Two-dimensional H⁻ in a trap: a lower bound from the local energy, built term by term

Electrons 1 and 2 move in the xy plane around a fixed nucleus of charge 1. Their distances from it are a and b, and from each other u, and ∇ acts on the coordinates of both. A harmonic trap of frequency 0.8 pulls both towards the nucleus. E is the ground-state energy. In atomic units
  H = −∇²/2 + V, with V = −1/a − 1/b + 1/u + 8a²/25 + 8b²/25.
A large variational calculation gives E ≈ −1.77641 (computed). The task is to prove a lower bound without a basis set.

The configurations are |a − b| ≤ u ≤ a + b. The cosines of the triangle's angles at 1, 2 and the nucleus are c₁ = (a² + u² − b²)/(2au), c₂ = (b² + u² − a²)/(2bu) and c = (a² + b² − u²)/(2ab). The lowest state is unique and has no nodes, so it is a function of a, b and u that is symmetric in a and b. With Δ = ∇²,
  |∇a|² = 1, |∇b|² = 1, |∇u|² = 2, ∇a·∇b = 0, ∇a·∇u = c₁, ∇b·∇u = c₂, Δa = 1/a, Δb = 1/b, Δu = 2/u.

The local energy of φ = exp(−S) is
  W = Hφ/φ = V + ΔS/2 − |∇S|²/2.
For any state ψ of this form, integration by parts gives ⟨ψ|H − W|ψ⟩ = ∫|∇ψ − ψ∇φ/φ|²/2 ≥ 0, so E ≥ inf W (Barta's inequality). Here S must be finite inside the region. It may have cusps, but no kink across a surface, which would add a delta function to W. W is concave in the coefficients of S, so optimizing them is a convex problem with one constraint for each configuration, and only a few constraints are active. Adding a multiple of f to S changes W at the rate Δf/2 − ∇S·∇f. It can raise the best bound by at most its coefficient times the sum of these rates, weighted by the active constraints' Lagrange multipliers. Limits are for ε → 0⁺. Where W diverges, the constraint is that its leading coefficient is not negative, and the rates are those of that coefficient. The rates use the printed coefficients. Multipliers and optimized values are only computed. The multipliers add up to 1, apart from those where W diverges, and negligible ones are left out. “Proved” means that W ≥ the bound, with its denominators cleared, was verified rigorously for all configurations by Bernstein subdivision. Proved bounds are rounded down, and the gaps and their percentages come from the bounds and E as printed.

Start with S = α(a + b) + βu + γ(a² + b²), for which
  W = (α − 2)/(2a) + (α − 2)/(2b) + (β + 1)/u + 4γ − β² + 8a²/25 + 8b²/25 − (α + 2γa)²/2 − (α + 2γb)²/2 − βc₁(α + 2γa) − βc₂(α + 2γb).
With γ = −0.1, β = −0.1 and α = 2.03, E ≥ −2.65 is proved, which leaves a gap of 0.87 to the computed E.
At the optimum, the active constraints are:
  (1) a = 1.038, b = 0.115, u = 0.923 (in line on the same side of the nucleus): multiplier 0.64
  (2) a = 0.55, b = 0.55, u = 1.1 (in line on opposite sides of the nucleus): multiplier 0.36
Constraint (1) lies on a = b + ℓ, u = ℓ for some ℓ, where
  W = (α − 2)/(2b) + (β + 1)/ℓ + 8(b + ℓ)²/25 + 4γ + 8b²/25 + (α − 2)/(2(b + ℓ)) − (α + β + 2γ(b + ℓ))²/2 − (α − β + 2γb)²/2.

Each new term comes from a scan of simple ones, with constants sized from the variational wave function. Every candidate in turn is added, with all the coefficients roughly optimized, and one is picked by how much of the gap it closes, with a penalty for a long Δf. The other candidates shown are sampled afterwards, favouring those that gain, but leaving out any that beat it or nearly tie. Pairs of the candidates shown are tried too, though some may be skipped. A pair is kept only if it looks clearly better than those tried that include the term picked and have no tiny coefficient. The search also tries dropping a term that it added earlier, or changing any constant in it. These tries are reported only when they are adopted.

Round 1. About 120 candidates are tried for a term δf, including these:
  f = au/(2 + a + u)² + bu/(2 + b + u)².
  f = abu/(5 + a + b + u)².
  f = ln(0.1 + (a − u)²) + ln(0.1 + (b − u)²).
  f = ln(0.3 + (a − u)²) + ln(0.3 + (b − u)²).
  f = b²/(5 + a + u)² + a²/(5 + b + u)².
  f = ab/(a + b + u), Δf = (a⁴ − 2a³b + a³u − 2ab³ + b⁴ + b³u)/(abu(a + b + u)²).
With all the coefficients optimized again:
  f | rates at (1), (2) | weighted sum | best δ | bound
  au/(2 + a + u)² + bu/(2 + b + u)² | 0.081, −0.26 | −0.042 | −3.2 | −2.54
  abu/(5 + a + b + u)² | 0.022, −0.024 | 0.0054 | 2.5 | −2.63
  ln(0.1 + (a − u)²) + ln(0.1 + (b − u)²) | −5.3, −12 | −7.7 | −0.0072 | −2.58
  ln(0.3 + (a − u)²) + ln(0.3 + (b − u)²) | −2.3, −6.7 | −3.9 | −0.025 | −2.56
  b²/(5 + a + u)² + a²/(5 + b + u)² | −0.063, 0.0046 | −0.039 | −16 | −2.30
  ab/(a + b + u) | 0.98, −0.40 | 0.48 | 1.1 | −2.28
Keep ab/(a + b + u), so that S = α(a + b) + βu + γ(a² + b²) + δab/(a + b + u).
With δ = 1.1, γ = 0.09, β = −0.12 and α = 1.53, E ≥ −2.28 is proved, which leaves a gap of 0.50.
At the optimum, the active constraints are:
  (1) a = 1.29, b = 0.29, u = 1 (in line on the same side of the nucleus): multiplier 0.53
  (2) a = 0.6045, b = 0.1215, u = 0.726 (in line on opposite sides of the nucleus): multiplier 0.47
  (3) a = ε, b = 0.5ε, u = 1.5ε (both at the nucleus, in line on opposite sides of the nucleus): εW → 3α/2 + 2β/3 + δ/9 − 7/3, multiplier 0.11

Round 2. About 110 candidates are tried for a term ηf, including these:
  f = (a − u)²/(5 + a + u)³ + (b − u)²/(5 + b + u)³.
  f = u², Δf = 8.
  f = au/(a + b + u) + bu/(a + b + u), Δf = (2a³b − 2a³u + 4a²b² − 2a²bu + 2a²u² + 2ab³ − 2ab²u + au³ − 2b³u + 2b²u² + bu³)/(abu(a + b + u)²).
  f = (b − u)/(0.2 + a) + (a − u)/(0.2 + b), Δf = 1/(b(0.2 + a)) − 2/(u(0.2 + a)) − (b − u)/(a(0.2 + a)²) + 2c₁/(0.2 + a)² + 2(b − u)/(0.2 + a)³ + 1/(a(0.2 + b)) − 2/(u(0.2 + b)) − (a − u)/(b(0.2 + b)²) + 2c₂/(0.2 + b)² + 2(a − u)/(0.2 + b)³.
With all the coefficients optimized again:
  f | rates at (1), (2), (3) | weighted sum | best η | bound
  (a − u)²/(5 + a + u)³ + (b − u)²/(5 + b + u)³ | 0.028, −0.020, 0 | 0.0054 | 7.3 | −2.25
  u² | 5.2, −0.86, 0 | 2.4 | 0.086 | −2.17
  au/(a + b + u) + bu/(a + b + u) | −0.071, −0.094, 0.54 | −0.022 | no gain (meaning under about 1% of what is left to gain)
  (b − u)/(0.2 + a) + (a − u)/(0.2 + b) | −8.5, 18, 0.83 | 4.0 | 0.0074 | −2.26
Keep u², so that S = α(a + b) + βu + γ(a² + b²) + δab/(a + b + u) + ηu².
With η = 0.09, δ = 0.9, γ = −0.01, β = −0.31 and α = 1.63, E ≥ −2.19 is proved, which leaves a gap of 0.41.
At the optimum, the active constraints are:
  (1) a = 1.085, b = 0.245, u = 1.33 (in line on opposite sides of the nucleus): multiplier 0.494
  (2) a = 0.97, b = 0.19, u = 0.78 (in line on the same side of the nucleus): multiplier 0.5
  (3) a = 1, b = 1, u = 2 (in line on opposite sides of the nucleus): multiplier 0.006
  (4) a = 1.1ε, b = 0.5ε, u = 1.6ε (both at the nucleus, in line on opposite sides of the nucleus): εW → 16α/11 + 5β/8 + 11251δ/90112 − 201/88, multiplier 0.5
Constraint (3) lies on a = 0.5u, b = 0.5u, where
  W = (32α + 16β + δ − 48)/(16u) + 4γ + 4η + 4u²/25 − (α + β + δ/8 + γu + 2ηu)².

Round 3. About 110 candidates are tried for a term ζf, including these:
  f = au/(1 + a + b + u) + bu/(1 + a + b + u).
  f = (a − b)²/(0.3 + u)², Δf = 2(a − b)/(a(0.3 + u)²) − 2(a − b)/(b(0.3 + u)²) + 4/(0.3 + u)² − 4(a − b)²/(u(0.3 + u)³) + 8(a − b)(c₂ − c₁)/(0.3 + u)³ + 12(a − b)²/(0.3 + u)⁴.
  f = (a − b)²/(0.5 + a + b)², Δf = 2(a − b)/(a(0.5 + a + b)²) − 2(a − b)/(b(0.5 + a + b)²) + 4/(0.5 + a + b)² − 2(a − b)²/(a(0.5 + a + b)³) − 2(a − b)²/(b(0.5 + a + b)³) + 12(a − b)²/(0.5 + a + b)⁴.
  f = (a − b)²/(3 + u)², Δf = 2(a − b)/(a(3 + u)²) − 2(a − b)/(b(3 + u)²) + 4/(3 + u)² − 4(a − b)²/(u(3 + u)³) + 8(a − b)(c₂ − c₁)/(3 + u)³ + 12(a − b)²/(3 + u)⁴.
With all the coefficients optimized again:
  f | rates at (1), (2), (3), (4) | weighted sum | best ζ | bound
  au/(1 + a + b + u) + bu/(1 + a + b + u) | −0.78, 0.21, −1.3, 0 | −0.29 | −0.31 | −2.12
  (a − b)²/(0.3 + u)² | 1.4, −4.3, 0.38, 0 | −1.5 | −0.074 | −2.10
  (a − b)²/(0.5 + a + b)² | 0.54, 0.61, 0.32, 0 | 0.57 | 0.12 | −2.13
  (a − b)²/(3 + u)² | 0.050, −0.15, 0.08, 0 | −0.050 | −0.60 | −2.15
Keep (a − b)²/(0.3 + u)², so that S = α(a + b) + βu + γ(a² + b²) + δab/(a + b + u) + ηu² + ζ(a − b)²/(0.3 + u)².
With ζ = −0.07, η = 0.1, δ = 0.63, γ = −0.006, β = −0.4 and α = 1.7, E ≥ −2.12 is proved, which leaves a gap of 0.34.
At the optimum, the active constraints are:
  (1) a = 0.85, b = 0.21, u = 0.78 (64° apart as seen from the nucleus): multiplier 0.73
  (2) a = 1.05, b = 1.05, u = 2.1 (in line on opposite sides of the nucleus): multiplier 0.18
  (3) a = 1.15, b = 0.25, u = 1.4 (in line on opposite sides of the nucleus): multiplier 0.07
  (4) a = 0.05, b = 0.05, u = 0.1 (in line on opposite sides of the nucleus): multiplier 0.02
  (5) a = 1.15ε, b = 0.15ε, u = 1.3ε (both at the nucleus, in line on opposite sides of the nucleus): the coefficient of 1/ε in W, multiplier 0.16

Round 4. About 110 candidates are tried for a term κf, including these:
  f = (a − b)²/(0.5 + a + b), Δf = 2(a − b)/(a(0.5 + a + b)) − 2(a − b)/(b(0.5 + a + b)) + 4/(0.5 + a + b) − (a − b)²/(a(0.5 + a + b)²) − (a − b)²/(b(0.5 + a + b)²) + 4(a − b)²/(0.5 + a + b)³.
  f = u²/(1 + a + b + u), Δf = 8/(1 + a + b + u) − u²/(a(1 + a + b + u)²) − u²/(b(1 + a + b + u)²) − 2u(5 + 2c₁ + 2c₂)/(1 + a + b + u)² + 4u²(2 + c₁ + c₂)/(1 + a + b + u)³.
  f = ab/(1 + a + b)², Δf = a/(b(1 + a + b)²) + b/(a(1 + a + b)²) − 6a/(1 + a + b)³ − 6b/(1 + a + b)³ + 12ab/(1 + a + b)⁴.
  f = u²/(0.5 + a + b), Δf = 8/(0.5 + a + b) − u²/(a(0.5 + a + b)²) − u²/(b(0.5 + a + b)²) − 4u(c₁ + c₂)/(0.5 + a + b)² + 4u²/(0.5 + a + b)³.
  f = (a − u)²/(0.5 + a + u)² + (b − u)²/(0.5 + b + u)².
With all the coefficients optimized again:
  f | rates at (1), (2), (3), (4), (5) | weighted sum | best κ | bound
  (a − b)²/(0.5 + a + b) | 0.65, 0.77, 0.31, 3.3, 0 | 0.70 | no gain
  u²/(1 + a + b + u) | 0.631, −1.55, −1.45, 2.19, 0 | 0.12 | 0.11 | −2.09
  ab/(1 + a + b)² | −0.14, −0.16, −0.13, 0.51, 0 | −0.13 | −1.1 | −2.04
  u²/(0.5 + a + b) | 1.8, −3.3, −3.4, 4.2, 0 | 0.57 | 0.026 | −2.09
  (a − u)²/(0.5 + a + u)² + (b − u)²/(0.5 + b + u)² | 1.6, 0.00022, −0.037, 2.5, 0 | 1.2 | 0.099 | −2.01
Keep (a − u)²/(0.5 + a + u)² + (b − u)²/(0.5 + b + u)², so that S = α(a + b) + βu + γ(a² + b²) + δab/(a + b + u) + ηu² + ζ(a − b)²/(0.3 + u)² + κ((a − u)²/(0.5 + a + u)² + (b − u)²/(0.5 + b + u)²).
With κ = 0.1, ζ = −0.06, η = 0.11, δ = 0.75, γ = −0.03, β = −0.47 and α = 1.714, E ≥ −2.02 is proved, which leaves a gap of 0.24.

So far, S = 1.714(a + b) − 0.47u − 0.03(a² + b²) + 0.75ab/(a + b + u) + 0.11u² − 0.06(a − b)²/(0.3 + u)² + 0.1((a − u)²/(0.5 + a + u)² + (b − u)²/(0.5 + b + u)²)
gives E ≥ −2.02. The gap is 28% of the first one. Optimized, all the terms give −2.01, and leaving out one that was added earlier would give:
  without ab/(a + b + u): −2.12
  without u²: −2.21
  without (a − b)²/(0.3 + u)²: −2.08

The search went further. Those steps are left out, as each gained little or was not proved, but they did lead to a better bound. The best one proved is E ≥ −1.978, which leaves a gap of 0.20, and comes from
  S = 1.758(a + b) − 0.5086u − 0.02(a² + b²) + 0.5ab/(a + b + u) + 0.11u² − 0.03(a − b)²/(0.3 + u)² + 0.11((a − u)²/(0.5 + a + u)² + (b − u)²/(0.5 + b + u)²) − 0.25(a − b)²/(1 + u)².